Order of two Bloch levels at N in a body-centred cubic lattice with space group I4₁32

A particle in the infinite continuum has H = −∇² + V, with

V = −0.5 C₁ + 0.3 C₂
C₁ = sin(x + y) + sin(x − y) + cyclic
C₂ = cos 4x + cos 4y + cos 4z

Lengths are in units of a/2π and energies of (2πħ/a)²/2m, for a cube of side a. Reciprocal vectors G = (h, j, l) have integer entries with h + j + l even, and |G|² = h² + j² + l².

At Bloch vector k = (1/2, 1/2, 0), sector A is odd under (x, y, z) → (−x, −y + π, z) and (−y + π/2, −x + π/2, −z + π/2). Sector B is even under (−x, −y + π, z) and (−y + π/2, −x + π/2, −z + π/2). Bound their lowest levels, E_A and E_B, and Δ = E_B − E_A. “+ cyclic” adds the two images, under x → y → z → x, of all the terms before it in its sum.

Bounds are rounded outwards (lower ones down, upper ones up), and each term in a sum's upper bound is rounded up. Percentages, and bounds on Δ for this V, come from the printed numbers.

Term by term V ≥ −(0.5×6 + 0.3×3) = −3.9, and subdividing the cell proves V ≥ v = −2.41.

Sector A has symmetrized waves of kinetic energy 0.5, 1.5, 2.5, …, of which nine are needed.

function | kinetic energy t | mean square
f₁ = cos(x/2 + y/2) − sin(x/2 + y/2) | 0.5 | 1
f₂ = cos(x/2 − y/2 + z) + sin(x/2 − y/2 − z) | 1.5 | 1
f₃ = cos(3x/2 − y/2) + sin(3x/2 − y/2) − cos(x/2 − 3y/2) + sin(x/2 − 3y/2) | 2.5 | 2
f₄ = cos(3x/2 + y/2 + z) − sin(3x/2 + y/2 − z) + sin(x/2 + 3y/2 + z) + cos(x/2 + 3y/2 − z) | 3.5 | 2
f₅ = sin(3x/2 + y/2 + z) − cos(3x/2 + y/2 − z) + cos(x/2 + 3y/2 + z) + sin(x/2 + 3y/2 − z) | 3.5 | 2
f₆ = cos(3x/2 + 3y/2) + sin(3x/2 + 3y/2) | 4.5 | 1
f₇ = cos(7x/2 − y/2) + sin(7x/2 − y/2) + cos(x/2 − 7y/2) − sin(x/2 − 7y/2) | 12.5 | 2
f₈ = cos(x/2 + y/2) cos 4z − sin(x/2 + y/2) cos 4z | 16.5 | 1/2
f₉ = cos(9x/2 + y/2) − sin(9x/2 + y/2) + cos(x/2 + 9y/2) − sin(x/2 + 9y/2) | 20.5 | 2

C₁f₁ = −(1/2) f₁ − f₂ + (1/2) f₃ + (1/2) f₄ + (1/2) f₅ + (1/2) f₆
C₂f₁ = (1/2) f₇ + f₈ + (1/2) f₉
Vf₁ = 0.25 f₁ + 0.5 f₂ − 0.25 f₃ − 0.25 f₄ − 0.25 f₅ − 0.25 f₆ + 0.15 f₇ + 0.3 f₈ + 0.15 f₉

So f₁ has energy θ = 0.5 + 0.25 = 0.75, and squared couplings (after normalization) w₂ = 0.5² = 0.25, w₃ = 0.25²×2 = 0.125, w₄ = 0.25²×2 = 0.125, w₅ = 0.25²×2 = 0.125, w₆ = 0.25² = 0.0625, w₇ = 0.15²×2 = 0.045, w₈ = 0.3²/2 = 0.045 and w₉ = 0.15²×2 = 0.045. W = V − v is nonnegative with mean 2.66 in f₁, so Cauchy–Schwarz gives W ≥ |Wf₁⟩⟨Wf₁|/⟨f₁, Wf₁⟩ (Aronszajn). This rank-one term lifts the lowest level of −∇² + v from −1.91 to at least E, for any E between that and the next level, −0.91, at which Σ w/(t + v − E) ≤ 2.66²/(E + 1.91) − 2.66. At E = −0.97 the left side is 0.25/0.06 + 0.125/1.06 + 0.25/2.06 + 0.0625/3.06 + 0.045/11.06 + 0.045/15.06 + 0.045/19.06 ≤ 4.167 + 0.118 + 0.122 + 0.021 + 0.005 + 0.003 + 0.003 = 4.439 and the right is at least 4.867, so E_A ≥ −0.97. V averages −0.25 in f₂, so f₁ + u f₂ has energy (0.75 + u + 1.25 u²)/(1 + u²), and u = −0.62 gives E_A ≤ 0.45.

Sector B starts at t = 0.5, 1.5, 2.5, …, of which nine are needed.

function | t | mean square
g₁ = cos(x/2 + y/2) + sin(x/2 + y/2) | 0.5 | 1
g₂ = cos(x/2 − y/2 + z) − sin(x/2 − y/2 − z) | 1.5 | 1
g₃ = cos(3x/2 − y/2) − sin(3x/2 − y/2) − cos(x/2 − 3y/2) − sin(x/2 − 3y/2) | 2.5 | 2
g₄ = cos(3x/2 + y/2 + z) + sin(3x/2 + y/2 − z) − sin(x/2 + 3y/2 + z) + cos(x/2 + 3y/2 − z) | 3.5 | 2
g₅ = sin(3x/2 + y/2 + z) + cos(3x/2 + y/2 − z) − cos(x/2 + 3y/2 + z) + sin(x/2 + 3y/2 − z) | 3.5 | 2
g₆ = cos(3x/2 + 3y/2) − sin(3x/2 + 3y/2) | 4.5 | 1
g₇ = cos(7x/2 − y/2) − sin(7x/2 − y/2) + cos(x/2 − 7y/2) + sin(x/2 − 7y/2) | 12.5 | 2
g₈ = cos(x/2 + y/2) cos 4z + sin(x/2 + y/2) cos 4z | 16.5 | 1/2
g₉ = cos(9x/2 + y/2) + sin(9x/2 + y/2) + cos(x/2 + 9y/2) + sin(x/2 + 9y/2) | 20.5 | 2

C₁g₁ = (1/2) g₁ + g₂ − (1/2) g₃ − (1/2) g₄ + (1/2) g₅ − (1/2) g₆
C₂g₁ = (1/2) g₇ + g₈ + (1/2) g₉
Vg₁ = −0.25 g₁ − 0.5 g₂ + 0.25 g₃ + 0.25 g₄ − 0.25 g₅ + 0.25 g₆ + 0.15 g₇ + 0.3 g₈ + 0.15 g₉

Here θ = 0.5 − 0.25 = 0.25, and w₂ = 0.5² = 0.25, w₃ = 0.25²×2 = 0.125, w₄ = 0.25²×2 = 0.125, w₅ = 0.25²×2 = 0.125, w₆ = 0.25² = 0.0625, w₇ = 0.15²×2 = 0.045, w₈ = 0.3²/2 = 0.045 and w₉ = 0.15²×2 = 0.045. Now W has mean 2.16, and E = −1.01 lies between −1.91 and −0.91. The sum is 0.25/0.1 + 0.125/1.1 + 0.25/2.1 + 0.0625/3.1 + 0.045/11.1 + 0.045/15.1 + 0.045/19.1 ≤ 2.500 + 0.114 + 0.120 + 0.021 + 0.005 + 0.003 + 0.003 = 2.766, against 2.16²/0.9 − 2.16 ≥ 3.024, so E_B ≥ −1.01. V averages 0.25 in g₂, so g₁ + u g₂ has energy (0.25 − u + 1.75 u²)/(1 + u²), and u = 0.3 gives E_B ≤ 0.10.

So far −1.46 ≤ Δ ≤ 1.07, which leaves the order open. Now let P project on a sector's n functions of least kinetic energy, listed above or not. Ritz's upper bound ignores the rest. Schur's lower bound keeps the couplings to them, but lowers V to −2.41 among them. Aronszajn's lowers W = V + 2.41 ≥ 0 to WP(PWP)⁻¹PW, and also bounds the second level, which Temple's inequality needs.

sector | n | Ritz (upper) | Schur | Aronszajn | Temple | (upper − best lower)/splitting | time
A | 1 | 0.75 | −1.07 | −0.97 | no bound | 547% | 5 ms
A | 3 | 0.35 | 0.16 | 0.18 | −0.45 | 54% | 5 ms
A | 7 | 0.298 | 0.257 | 0.260 | 0.068 | 12% | 5 ms
A | 18 | 0.2797 | 0.2697 | 0.2698 | 0.1547 | 3.1% | 7 ms
A | 41 | 0.2739 | 0.2708 | 0.2708 | 0.2214 | 0.99% | 15 ms
A | 92 | 0.271119 | 0.271093 | 0.271093 | 0.270404 | 0.0083% | 40 ms
A | 189 | 0.27109524 | 0.27109500 | 0.27109500 | 0.27108269 | 7.6×10⁻⁵% | 0.1 s
B | 1 | 0.25 | −1.14 | −1.01 | no bound | 400% | 4 ms
B | 3 | 0.08 | −0.21 | −0.18 | −0.55 | 83% | 4 ms
B | 7 | −0.027 | −0.049 | −0.048 | −0.151 | 6.7% | 5 ms
B | 18 | −0.034 | −0.045 | −0.045 | −0.128 | 3.5% | 8 ms
B | 41 | −0.0410 | −0.0439 | −0.0439 | −0.0759 | 0.92% | 14 ms
B | 92 | −0.043544 | −0.043582 | −0.043582 | −0.044293 | 0.012% | 39 ms
B | 189 | −0.04357873 | −0.04357898 | −0.04357899 | −0.04358822 | 7.9×10⁻⁵% | 0.1 s

Hence −0.31467422 ≤ Δ ≤ −0.31467373, and B is lower. Among all the levels at this k (uncertified), E_A is band 2 and E_B is band 1.

First-order perturbation theory gives Δ = −0.5. Second order gives 0.75 − 0.25/1 − 0.125/2 − 0.25/3 − 0.0625/4 − 0.045/12 − 0.045/16 − 0.045/20 ≈ 0.330 for A, which is provably too high, by about 19% of |Δ|. For B it gives 0.25 − 0.25/1 − 0.125/2 − 0.25/3 − 0.0625/4 − 0.045/12 − 0.045/16 − 0.045/20 ≈ −0.170, which is provably too low, by about 40% of |Δ|.

With λV in place of V, second order predicts Δ ≈ −0.5 λ.

λ | predicted | certified Δ
−1 | 0.500 | [0.314, 0.315]
0.25 | −0.125 | [−0.121, −0.120]
0.5 | −0.250 | [−0.217, −0.216]
1 | −0.500 | [−0.315, −0.314]
2 | −1.00 | [−0.341, −0.340]
4 | −2.00 | [−0.304, −0.303]